Ising model on the Shastry–Sutherland lattice, with J₁, J₂, J₅, W and h

The infinite Shastry–Sutherland lattice has sites (1,−2), (−2,−1), (2,1), (−1,2), repeated with periods (6,0) and (0,6), with metric R² = x² + y². Each site has a spin σ = ±1, and H = Σ J σᵢσⱼ + Σ W σᵢσⱼσₖ − Σ h σᵢ, counting each pair once, with couplings labelled by symmetry class. W acts on every image of the triangle (4,−1), (2,1), (−1,2) (2 per site).

class | R² | example | pairs per site
1 | 8 | (4,−1) to (2,1) | 1/2
2 | 10 | (2,1) to (−1,2) | 2
5 | 34 | (1,−2) to (−4,1) | 2

Bound the ground-state energy per site, E₀, for (J₁, J₂, J₅, W, h) = (10, 4, −4, −3, 1), (3, −1, 1, 1, 1), (5, 4, −2, −1, 1), (3, 1, −1, 1, 1) and (20, −4, 11, −3, 2).

With spatial averages M = ⟨σ⟩, C = ⟨σᵢσⱼ⟩ and T = ⟨σᵢσⱼσₖ⟩, the energy per site is E = (1/2)J₁C₁ + 2J₂C₂ + 2J₅C₅ + 2WT − hM. An inequality that holds in every state of a small cluster can be averaged over all the cluster's symmetry images. That makes it a linear constraint on these moments in any configuration, periodic or not. Below, a, b, c, … are the values on a cluster's sites, in order, and brackets give the classes of their pairs. Each step adds a constraint that the last optimum violates, and minimizes E again. The steps were picked from a wider search, with the final certificate known.

For (10, 4, −4, −3, 1), E = −M + 5C₁ + 8C₂ − 8C₅ − 6T. Term by term, E ≥ −28 at the moments (M, C₁, C₂, C₅, T) = (1, −1, −1, 1, 1).
On the pair a (2,1), b (−1,2) [in class 2], L₁ = ⟨(1−a)(1−b)⟩ = 1 − 2M + C₂ ≥ 0. It was −2 at the last optimum; now linear programming gives E ≥ −27 at (0, −1, −1, 1, 1).
On the triangle a (4,−1), b (−1,2), c (1,4) [bc in class 1; ab, ac in 5], ⟨(b+c−a)²⟩ = 3 + 2C₁ − 4C₅ ≥ 1, as the sum is odd, so L₂ = 1 + C₁ − 2C₅ ≥ 0. It was −2; now E ≥ −19 at (0, −1, −1, 0, 1).
On (2,1), (−1,2), (1,4) [bc in 1; ab, ac in 2], (a+b+c)² ≥ 1 gives L₃ = 1 + C₁ + 2C₂ ≥ 0. It was −2; now E ≥ −17 at (0, 1, −1, 1, 1).
On (4,−1), (2,1), (−1,2) [ab in 1; bc in 2; ac in 5], (b+c−a)² ≥ 1 gives L₄ = 1 − C₁ + C₂ − C₅ ≥ 0. It was −2; now E ≥ −57/4 at (1/4, 0, −1/2, 1/2, 1).
On (4,−1), (2,1), (−1,2) [ab in 1; bc in 2; ac in 5; abc in T], L₅ = ⟨(1−a)(1+b)(1+c)⟩ = 1 + M − C₁ + C₂ − C₅ − T ≥ 0. It was −3/4; now E ≥ −40/3 at (1/3, −1/3, −1/3, 1/3, 1).
On the sites of L₅, L₆ = ⟨(1−a)(1−b)(1−c)⟩ = 1 − 3M + C₁ + C₂ + C₅ − T ≥ 0. It was −4/3; now E ≥ −12 at (−1/5, −3/5, −1/5, 1/5, 1).
On the sites of L₅, L₇ = ⟨(1+a)(1+b)(1−c)⟩ = 1 + M + C₁ − C₂ − C₅ − T ≥ 0. It was −4/5; now E ≥ −11 at (0, −1/3, −1/3, 1/3, 2/3).
On a (4,−1), b (2,1), c (−1,2), d (1,4), add these lines, whose means follow the arrows:
  −(c + d) → −2M
  2cd → 2C₁
  bc + bd → 2C₂
  −(ac + ad) → −2C₅
  −(abc + abd) → −2T
Over 2⁴ states the least sum is −2, so L₈ = 1 − M + C₁ + C₂ − C₅ − T ≥ 0. It was −2/3; now E ≥ −26/3 at (−1/3, −1/3, −1/3, 1/3, 1/3).
The certificate is E + 26/3 = L₂ + (5/3)L₃ + (11/6)L₅ + (2/3)L₇ + (7/2)L₈, in which no term is negative. From above, a search of periodic cells suggests σ = +1 only where y ≡ 1, 5 mod 9 (12-site cell). Per cell 4 of 6, 16 of 24 and 8 of 24 pairs are antiparallel, which matches the optimum, so E₀ = −26/3.
Relative to the ordering energy (a uniformly random configuration’s energy minus this one’s), 26/3, the gap went 223%, 212%, 119%, 96%, 64%, 54%, 38%, 27%, 0, and dropping one constraint reopens it to 15% (L₂), 38% (L₃), 25% (L₅), 15% (L₇) or 27% (L₈). For general couplings the multipliers are W − J₅ on L₂, (J₁ + 4J₂ + 2J₅ + 2W − 2h)/6 on L₃, (2J₂ − J₁ − 2J₅ − 2W − h)/6 on L₅, (J₁ − 2J₂ + 2J₅ − 4W − 2h)/6 on L₇ and (h − 2W)/2 on L₈. Varying h alone, the proof holds for −6 ≤ h ≤ 3. Above 3 the structure is beaten by σ = −1 only where y ≡ 1, 5, 8, 10 mod 12 (8-site cell), with moments (0, 0, −1/2, 1/2, 0).

For (3, −1, 1, 1, 1), E = −M + (3/2)C₁ − 2C₂ + 2C₅ + 2T. With L₁ to L₈, E ≥ −47/6 at (1/3, −1, 1, −1, −1).
On (1,−2), (−4,1) [in class 5], L₉ = ⟨(1−a)(1−b)⟩ = 1 − 2M + C₅ ≥ 0. It was −2/3; now E ≥ −15/2 at (0, −1, 1, −1, −1).
On the sites of L₃, (b+c−a)² ≥ 1 gives L₁₀ = 1 + C₁ − 2C₂ ≥ 0. It was −2; now E ≥ −11/2 at (0, −1, 0, −1, −1).
On the sites of L₂, (a+b+c)² ≥ 1 gives L₁₁ = 1 + C₁ + 2C₅ ≥ 0. It was −2; now E ≥ −9/2 at (0, 1, 1, −1, −1).
On the sites of L₄, (a−b+c)² ≥ 1 gives L₁₂ = 1 − C₁ − C₂ + C₅ ≥ 0. It was −2; now E ≥ −17/4 at (1/4, 0, 1/2, −1/2, −1).
On the sites of L₅, L₁₃ = ⟨(1−a)(1−b)(1+c)⟩ = 1 − M + C₁ − C₂ − C₅ + T ≥ 0. It was −1/4; now E ≥ −4 at (0, 0, 1/2, −1/2, −1).
On the sites of L₅, L₁₄ = ⟨(1−a)(1+b)(1−c)⟩ = 1 − M − C₁ − C₂ + C₅ + T ≥ 0. It was −1; now E ≥ −7/2 at (−1/3, −1/3, 1/3, −1/3, −1).
On the sites of L₅, L₁₅ = ⟨(1+a)(1+b)(1+c)⟩ = 1 + 3M + C₁ + C₂ + C₅ + T ≥ 0. It was −4/3; now E ≥ −19/6 at (0, −1/3, 1/3, −1/3, −2/3).
On the sites of L₈, add:
  cd → C₁
  abc + abd → 2T
Over 2⁴ states the least sum is −1, so L₁₆ = 1 + C₁ + 2T ≥ 0. It was −2/3; now E ≥ −17/6 at (1/3, −1/3, 1/3, −1/3, −1/3).
The certificate is E + 17/6 = (2/9)L₉ + (13/18)L₁₀ + (11/18)L₁₁ + (5/9)L₁₄ + (13/18)L₁₆. Take σ = −1 only where y ≡ 1, 2 mod 9 (12-site cell). Per cell 4 of 6, 8 of 24 and 16 of 24 pairs are antiparallel, which matches the optimum, so E₀ = −17/6.
Relative to the ordering energy, 17/6, the gap went 176%, 165%, 94%, 59%, 50%, 41%, 24%, 12%, 0, and dropping one constraint reopens it to 24% (L₁₀), 24% (L₁₁), 15% (L₁₄) or 12% (L₁₆). Dropping just L₉ costs nothing. As T = −1/3 − (1/9)L₉ − (1/9)L₁₀ − (1/18)L₁₁ + (2/9)L₁₄ + (7/18)L₁₆, any configuration within ε of E₀ has −1/3 − (1/2)ε ≤ T ≤ −1/3 + (7/13)ε.

For (5, 4, −2, −1, 1), E = −M + (5/2)C₁ + 8C₂ − 4C₅ − 2T. With L₁ to L₁₆, E ≥ −6 at (0, 0, −1/2, 1/2, 0).
The certificate is E + 6 = (3/8)L₂ + (19/8)L₃ + (5/4)L₄ + (1/2)L₅ + (3/2)L₈. Take σ = −1 only where y ≡ 1, 5, 8, 10 mod 12 (8-site cell). Per cell 2 of 4, 12 of 16 and 4 of 16 pairs are antiparallel, which matches the optimum, so E₀ = −6.
Relative to the ordering energy, 6, dropping one constraint reopens the gap to 8.3% (L₂), 33% (L₃), 8.3% (L₄), 8.3% (L₅) or 13% (L₈). The simpler choice of σ = −1 only where x ≡ 2 mod 3 (4-site cell) has moments (0, −1, 0, 0, 0), so the certificate's nonzero terms are L₄ = 2 and L₅ = 2, and it lies (5/4)·2 + (1/2)·2 = 7/2 above the lower bound.

For (3, 1, −1, 1, 1), E = −M + (3/2)C₁ + 2C₂ − 2C₅ + 2T. With L₁ to L₁₆, E ≥ −13/4 at (1/4, 0, −1/2, 1/2, −1/2).
On the sites of L₅, L₁₇ = ⟨(1+a)(1−b)(1−c)⟩ = 1 − M − C₁ + C₂ − C₅ + T ≥ 0. It was −3/4; now E ≥ −17/6 at (1/3, −1/3, −1/3, 1/3, −1/3).
The certificate is E + 17/6 = (2/9)L₁ + (13/18)L₂ + (11/18)L₃ + (13/18)L₁₆ + (5/9)L₁₇. Take σ = −1 only where y ≡ 1, 5 mod 9 (12-site cell). Per cell 4 of 6, 16 of 24 and 8 of 24 pairs are antiparallel, which matches the optimum, so E₀ = −17/6.
Relative to the ordering energy, 17/6, the gap went 15%, 0, and dropping one constraint reopens it to 24% (L₂), 12% (L₃), 12% (L₁₆) or 15% (L₁₇). Dropping just L₁ costs nothing. For general couplings the multipliers are (J₁ − 2J₂ + 2J₅ − 2W + 5h)/9 on L₁, (2J₁ − 4J₂ − 14J₅ − 4W + h)/18 on L₂, (J₁ + 16J₂ + 2J₅ − 2W − 4h)/18 on L₃, (2J₁ − 4J₂ + 4J₅ + 14W + h)/18 on L₁₆ and (4J₂ + 4W − 2J₁ − 4J₅ − h)/9 on L₁₇. Varying h alone, the proof holds for 3/5 ≤ h ≤ 15/4.

For (20, −4, 11, −3, 2), E = −2M + 10C₁ − 8C₂ + 22C₅ − 6T. With L₁ to L₁₇, E ≥ −21 at (0, 0, 1/2, −1/2, 1).
On the sites of L₅, L₁₈ = ⟨(1+a)(1−b)(1+c)⟩ = 1 + M − C₁ − C₂ + C₅ − T ≥ 0. It was −1; now E ≥ −52/3 at (0, −1/3, 1/3, −1/3, 2/3).
On the sites of L₈, add:
  −(c + d) → −2M
  2cd → 2C₁
  −(bc + bd) → −2C₂
  ac + ad → 2C₅
  −(abc + abd) → −2T
Over 2⁴ states the least sum is −2, so L₁₉ = 1 − M + C₁ − C₂ + C₅ − T ≥ 0. It was −2/3; now E ≥ −15 at (0, 0, 1/2, −1/2, 0).
The certificate is E + 15 = (3/4)L₁₀ + (31/4)L₁₁ + (1/4)L₁₄ + (9/4)L₁₈ + 4L₁₉. Take σ = −1 only where y ≡ 1, 2, 4, 5 mod 12 (8-site cell). Per cell 2 of 4, 4 of 16 and 12 of 16 pairs are antiparallel, which matches the optimum, so E₀ = −15.
Relative to the ordering energy, 15, the gap went 40%, 16%, 0, and dropping one constraint reopens it to 6.7% (L₁₀), 47% (L₁₁), 17% (L₁₈) or 16% (L₁₉). Dropping just L₁₄ costs nothing. For general couplings the multipliers are (J₁ − 6J₂ − 2J₅ + 4W − 2h)/8 on L₁₀, (J₁ + 2J₂ + 6J₅ + 4W − 2h)/8 on L₁₁, (2J₅ + 4W + 2h − J₁ − 2J₂)/8 on L₁₄, (2J₅ − J₁ − 2J₂ − 4W − 2h)/8 on L₁₈ and (h − 2W)/2 on L₁₉. Varying h alone, the proof holds for 1 ≤ h ≤ 5.

The searches whose results were kept took 0.7 s.